Testing the harmonic approximation for a cosh-type well on the line

(a) A particle on the line has H = −d²/dx² + V with V = 4 cosh²x − 16 sech²x − 4 sech⁴x (ħ²/2m = 1). E₀ is its lowest energy. Let C be the estimate of E₀ from the harmonic approximation at the minimum of V. Prove or refute the claim E₀ ≥ C.
(b) As in (a), with V = 4 cosh²x − 16 sech²x − 8 sech⁴x.
(c) As in (a), with V = 4 cosh²x − 16 sech²x − 36 sech⁴x.

Bounds are rounded outwards (lower ones down, upper ones up), and in the proof C is rounded towards E₀. Gaps and percentages come from the rounded numbers as printed.

(a) The ground state has no node, so work among even states. Put y = sech²x ∈ (0, 1], so that y′ = −2y tanh x, tanh²x = 1 − y and V = 4/y − 16y − 4y².

V is least at x = 0, where V ≈ −16 + 28x², a 1-dimensional oscillator. So C = −16 + √28 = 2√7 − 16 > −10.7085.

The state ψ = (sech x)^a has ⟨yⁿ⁺¹⟩/⟨yⁿ⟩ = 2(a + n)/(2a + 2n + 1), and kinetic energy a²/(2a + 1). So ⟨H⟩ = a²/(2a + 1) + 2(2a − 1)/(a − 1) − 32a/(2a + 1) − 16a(a + 1)/((2a + 1)(2a + 3)), which has a minimum near a = 4.99, and a = 5 gives E₀ ≤ 25/11 + 9/2 − 160/11 − 480/143 = −3183/286 < −11.1293. That is less than C, so the claim is false.

A valid lower bound. For real W(x), integrating ‖ψ′ + Wψ‖² by parts gives H = A†A + U, with A = d/dx + W and U = V + W′ − W². As A†A ≥ 0, E₀ ≥ inf U, and a number lies under U if the difference can be written with no negative term. With W = (a + by) tanh x, U = 4/y − a² + (a² − 2ab + a − 2b − 16)y + (2ab − b² + 3b − 4)y² + b²y³, and inf U is largest near a = 5.06 and b = −0.221. For W = (127/25 − 6y/25) tanh x,
  W′ = 139y/25 − 18y²/25 and W² = 16129/625 − 17653y/625 + 312y²/125 − 36y³/625
  U = 4/y − 16129/625 + 11128y/625 − 902y²/125 + 36y³/625
  y(U + 279/25) = 4 − 9154y/625 + 11128y²/625 − 902y³/125 + 36y⁴/625 = (1 − y)[(y − 3/4)²(884/125 − 36y/625) + (11/500 − 3y/500)] ≥ 0
so E₀ ≥ −279/25 = −11.16.

So −11.1600 ≤ E₀ ≤ −11.1293, a gap of 0.63% of the zero-point energy (4.87). Numerically (uncertified) E₀ ≈ −11.13132. On the same scale the lower bound misses it by 0.59%, and the upper by 0.041%. C ≈ −10.70850 lies above the numerical E₀ by 8.7% of that scale.

(b) Put y = sech²x ∈ (0, 1], so that y′ = −2y tanh x, tanh²x = 1 − y and V = 4/y − 16y − 8y².

V is least at x = 0, where V ≈ −20 + 36x², a 1-dimensional oscillator. So C = −20 + 6 = −14.

The state ψ = (sech x)^a has ⟨yⁿ⁺¹⟩/⟨yⁿ⟩ = 2(a + n)/(2a + 2n + 1), and kinetic energy a²/(2a + 1). So ⟨H⟩ = a²/(2a + 1) + 2(2a − 1)/(a − 1) − 32a/(2a + 1) − 32a(a + 1)/((2a + 1)(2a + 3)), which has a minimum near a = 5.51, and a = 6 gives E₀ ≤ 36/13 + 22/5 − 192/13 − 448/65 = −942/65 < −14.492. That is less than C, so the claim is false.

A valid lower bound. With W = a tanh x, U = 4/y − a² + (a² + a − 16)y − 8y², and inf U is largest near a = 5.46. For W = (273/50) tanh x,
  W′ = 273y/50 and W² = 74529/2500 − 74529y/2500
  U = 4/y − 74529/2500 + 48179y/2500 − 8y²
  y(U + 727/50) = 4 − 38179y/2500 + 48179y²/2500 − 8y³ = (1 − y)[8(y − 7/10)² + (2/25 − 179y/2500)] ≥ 0
so E₀ ≥ −727/50 = −14.54.

So −14.540 ≤ E₀ ≤ −14.492, a gap of 0.87% of the zero-point energy (5.49). Numerically (uncertified) E₀ ≈ −14.5114. On the same scale the lower bound misses it by 0.52%, and the upper by 0.35%. C = −14 lies above the numerical E₀ by 9.3% of that scale.

(c) Put y = sech²x ∈ (0, 1], so that y′ = −2y tanh x, tanh²x = 1 − y and V = 4/y − 16y − 36y².

V is least at x = 0, where V ≈ −48 + 92x², a 1-dimensional oscillator. So C = −48 + √92 = 2√23 − 48 > −38.4084.

The state ψ = (sech x)^a has ⟨yⁿ⁺¹⟩/⟨yⁿ⟩ = 2(a + n)/(2a + 2n + 1), and kinetic energy a²/(2a + 1). So ⟨H⟩ = a²/(2a + 1) + 2(2a − 1)/(a − 1) − 32a/(2a + 1) − 144a(a + 1)/((2a + 1)(2a + 3)), which has a minimum near a = 8.66, and a = 9 gives E₀ ≤ 81/19 + 17/4 − 288/19 − 4320/133 = −20815/532 < −39.1259. That is less than C, so the claim is false.

A valid lower bound. With W = a tanh x, U = 4/y − a² + (a² + a − 16)y − 36y², and inf U is largest near a = 8.23. For W = (41/5) tanh x,
  W′ = 41y/5 and W² = 1681/25 − 1681y/25
  U = 4/y − 1681/25 + 1486y/25 − 36y²
  y(U + 199/5) = 4 − 686y/25 + 1486y²/25 − 36y³ = (1 − y)[36(y − 1/3)² + 14y/25] ≥ 0
so E₀ ≥ −199/5 = −39.8.

So −39.8000 ≤ E₀ ≤ −39.1259, a gap of 7.6% of the zero-point energy (8.87). Numerically (uncertified) E₀ ≈ −39.13301. On the same scale the lower bound misses it by 7.5%, and the upper by 0.080%. C ≈ −38.40834 lies above the numerical E₀ by 8.2% of that scale.